Weighted clusters for the spin-1/2 Heisenberg model on a planar tiling (3¹²; 3².4.3².4; 3².4²; 4³), J = (0.5, −0.8, −1, 0.4)

Spins 1/2 sit on an infinite planar tiling with the polygons (3¹²; 3².4.3².4; 3².4²; 4³) around its vertices. Its 2D cell has twelve sites (A, B1 to B3, C1 to C6, D1, D2), and B1(−1,1) is B1 shifted by (−1,1) cells. Each cell's 30 bonds form four symmetry classes:
class 1, J₁ = 0.5: A–B1, A–B1(−1,1), A–B2, A–B2(0,1), A–B3, A–B3(−1,0) (making a connected net)
class 2, J₂ = −0.8: B1–C1, B1–C2, B1–C5, B1–C6(0,−1), B2–C2, B2–C3(0,−1), B2–C4(−1,0), B2–C5(−1,0), B3–C1, B3–C3, B3–C4, B3–C6 (making a connected net)
class 3, J₃ = −1: C1–D1, C2–D2(0,−1), C3–D2, C4–D1, C5–D1, C6–D2 (making three-arm stars)
class 4, J₄ = 0.4: A–C1, A–C2, A–C3, A–C4(−1,0), A–C5(−1,1), A–C6(−1,0) (making six-arm stars)
H = Σ J Sᵢ·Sⱼ counts each bond once, with ħ = 1. Bound the ground-state energy per site, e.

Bounds are rounded outwards (lower ones down, upper ones up). Gaps and percentages come from the printed numbers.

Let c₁, c₂, c₃, c₄ be the means of ⟨S·S⟩ over each class. Then e = 0.25 c₁ − 0.8 c₂ − 0.5 c₃ + 0.2 c₄. Adding angular momenta shows −c₂ ≥ −1/4 on a bond, −c₃ ≥ −1/4 on a bond, 6c₁ ≥ −2 on a six-arm star (A, B1, B2, B3, B2(0,1), B3(−1,0), B1(−1,1)) and 6c₁ + 6c₄ ≥ −7/2 on a twelve-arm star. Multiplying by 0.8, 0.5, 1/120 and 1/30 and summing gives e ≥ −0.4584.

Any state bounds e from above. These repeat a unit along the given cell vectors, perhaps with commuting or disjoint gates on top, so that interval arithmetic can evaluate them on the infinite lattice.
optimized unit | repeated by | e ≤
twelve unentangled spins | (1,0) (0,1) | −0.4375 + 10⁻⁶
twelve spins with 30 commuting gates exp(−iθSᶻSᶻ), one a bond, in local axes | (1,0) (0,1) | −0.4520
two 11-site and one 2-site cluster | (1,0) (1,−2) | −0.4463
one 12-site cluster joined by one 4-site, two 3-site and one 2-site gate | (1,0) (0,1) | −0.4518

For Anderson's cluster bound, spread one cell's total couplings, 3 for c₁, −9.6 for c₂, −6 for c₃ and 2.4 for c₄, over the matching terms in a cluster, to make an operator W. Averaged over its symmetry copies, ⟨W⟩ = 12e in the ground state, so e ≥ λ/12 for its lowest eigenvalue λ. The weights can be tuned, and other terms added with weights that cancel over equivalent places, since neither changes that average. These are five of 45 clusters tried with tuned weights, each the best trade-off of bound and simplicity in its size range, except V, picked as a weaker contrast:
I, a class-3 bond with one of its five neighbours and three further sites: C1, D1, A, C6(−1,0), B3(−1,0), B1(−1,1)
II, C1 with its four neighbours and three further sites: C1, D1, A, C6(−1,0), B1, B3, B3(−1,0), B1(−1,1)
III, C1 with its four neighbours and six further sites: C1, D1, A, B1, B3, C2, C3, B2, B2(0,1), C4(−1,0), C5(−1,1)
IV, C1 with its four neighbours and eight further sites: C1, D1, A, B1, B3, C2, C3, B2, B2(0,1), C4(−1,0), C5(−1,1), B3(−1,0), B1(−1,1)
V, D1 with its three neighbours and nine further sites: D1, C1, C4, C5, B1, B3, B2(1,0), A, A(1,0), A(1,−1), C3(1,0), C6(−1,0), C2(1,−1)

The table has certified lower bounds on e, with the number of free weights in brackets. The gap is from a row's best bound to the best trial state's energy, relative to that energy's magnitude, 0.4520.
cluster | sites | bonds by class | equal weights | tuned weights | added pair terms | added four-site terms | gap | seconds
I | 6 | 2+2+1+2 | −0.4911 | −0.4890 (1) | none free | none free | 8.2% | <0.1
II | 8 | 4+4+1+2 | −0.4730 | −0.4725 (3) | −0.4725 (5) | −0.4725 (29) | 4.5% | 0.2
III | 11 | 4+8+1+5 | −0.4625 | −0.4623 (6) | −0.4623 (14) | −0.4623 (152) | 2.3% | 0.4
IV | 13 | 6+10+1+5 | −0.4574 | −0.4572 (8) | −0.4572 (25) | not run | 1.2% | 0.8
V | 13 | 6+6+3+6 | −0.4779 | −0.4773 (1) | none free | none free | 5.6% | 0.9
On IV, tuned weights close 3.7% of the gap from −0.4574 and added pair terms none. The 11 sites of III beat the 13 of V by 0.015.

Number the sites of IV from 1 to 13. Equal weights put 0.5 for c₁ on 3–4, 3–5, 3–8, 3–9, 3–12, 3–13; −0.96 for c₂ on 1–4, 1–5, 4–6, 5–7, 6–8, 7–9, 8–10, 9–11, 10–12, 11–13; −6 for c₃ on 1–2; 0.48 for c₄ on 1–3, 3–6, 3–7, 3–10, 3–11. For total Sᶻ = 7/2, 9/2, 11/2, 13/2, W's lowest levels are −5.4878, −5.4878, −5.4878, −2.5500, and no other sector goes below the least of them. Interval Cholesky factorization proves W ≥ −5.4878, so e ≥ −0.4574.

The best lower bound is the table's entry for IV with tuned weights, whose certificate isn't printed. So −0.4572 ≤ e ≤ −0.4520, which is 0.0145 to 0.0197 below the unentangled state's −0.4375. Quantum Monte Carlo on 768 sites at temperature 1/40 gives an uncertified −0.4525 ± 0.0001, 90% of the way from the lower bound to the upper.
uncertified mean | optimum of cluster IV | best trial state | difference × coefficient in e
c₁ | −0.2980 | −0.2886 | 0.0024
c₂ | 0.2500 | 0.2479 | 0.0017
c₃ | 0.2492 | 0.2481 | 0.0006
c₄ | −0.2901 | −0.2880 | 0.0004
The last column adds up to 0.0051, which differs from cluster IV's gap of 0.0052 owing to rounding.

Retuning cluster IV, without added terms, at other values of J₂ gives these bounds, beside its uncertified means:
J₂ | e ≥ | c₁ | c₂ | c₃ | c₄
−1.4 | −0.6072 | −0.30 | 0.25 | 0.25 | −0.29
−1.2 | −0.5572 | −0.30 | 0.25 | 0.25 | −0.29
−1 | −0.5072 | −0.30 | 0.25 | 0.25 | −0.29
−0.6 | −0.4072 | −0.30 | 0.25 | 0.25 | −0.29
−0.4 | −0.3572 | −0.30 | 0.25 | 0.25 | −0.29
0 | −0.2572 | −0.30 | 0.25 | 0.25 | −0.29
Used as a trial state at another J₂, the original ground state has energy e + (c₂)(J₂ + 0.8), which can't be below that row's bound. Since e ≤ −0.4520, J₂ = 0 gives c₂ ≥ (−0.2572 + 0.4520)/0.8 ≥ 0.243.